Temple and Schur bounds for Ni₄ as a square

All 4 sites are Ni²⁺ (s = 1). H = Σ J Sᵢ·Sⱼ over 4 bonds (model values, cm⁻¹):
J = 5 on 1–4
J = 4 on 2–3, 3–4
J = 3 on 1–2
Bound E(S), the lowest energy of total spin S, and find the ground state's spin.

Bounds are rounded outwards (lower ones down, upper ones up), and the squared elements w and the terms of Schur's sum are rounded up. Errors and differences come from the printed numbers.

With S(…) summing spins, H is H₀ = 4 S(1,3)·S(2,4) plus V = −S₁·S₂ + S₁·S₄. If S(1,3) and S(2,4) have spins a and b, H₀ has Kambe's levels ε = −2 a(a+1) − 2 b(b+1) + 2 S(S+1). Piece by piece,
  −S₁·S₂ ≥ −1×1 = −1
  S₁·S₄ ≥ −1×(1 + 1) = −2
So V ≥ −1 − 2 = −3.

By Weyl, a sector's nth level is at least its nth ε − 3; ρ is this bound for n = 2. Its first Kambe state has ⟨H⟩ = η ≥ E, where each bond of V adds J × projection factors × the dot product of the groups it joins. V's squared elements w to other states follow from 6j symbols, and only nonzero ones are listed. Temple gives E ≥ η − Σw/(ρ − η) if η < ρ. The Schur complement gives E ≥ L if L < ρ and Σ w/(ε − 3 − L) ≤ η − L.

S = 0, 3 multiplets: (a, b) = (2, 2) at ε = −24, (1, 1) at −8, (0, 0) at 0.
  η = −24 − 1×(1/2)×(1/2)×(−6) + 1×(1/2)×(1/2)×(−6) = −24, and ρ = −11.
  To (1, 1) at −8: w = (−1 − 1)²×5/12 < 1.667
  Temple: E ≥ −24 − 1.667/13 ≥ −24.129.
  Schur: L = −24.127 works, as 1.667/13.127 ≤ 0.127 ≤ 0.127.

S = 1, 6 multiplets: (a, b) = (2, 2) at ε = −20, (1, 2) at −12, (2, 1) at −12, (1, 1) at −4, …
  η = −20 − 1×(1/2)×(1/2)×(−5) + 1×(1/2)×(1/2)×(−5) = −20, and ρ = −15.
  To (2, 1) at −12: w = (−1 − 1)²×3/16 = 0.75
  To (1, 1) at −4: w = (−1 − 1)²×5/16 = 1.25
  Temple: E ≥ −20 − 2/5 ≥ −20.400.
  Schur: L = −20.238 works, as 0.75/5.238 + 1.25/13.238 ≤ 0.1432 + 0.0945 = 0.2377 ≤ 0.238.

Diagonalization certifies −24.10493 ≤ E(0) ≤ −24.10492. Errors from that upper end, relative to η − E ≈ −24 + 24.10492 = 0.10492, with Schur and Ritz keeping the lowest Kambe states exactly:
  Weyl: ≥ −27 (2759%)
  Temple: ≥ −24.129 (23%)
  1 state: ≥ −24.127 (21%), ≤ −24 (100%)
  2 states: ≥ −24.10514 (0.21%), ≤ −24.1034 (1.4%)

For other spins Weyl gives E(2) ≥ −15 from (2, 2), E(3) ≥ −3 from (2, 2), E(4) ≥ 13 from (2, 2). So S = 0 is lowest, by between −20.238 + 24.10492 = 3.86692 and −20 + 24.10493 = 4.10493 cm⁻¹.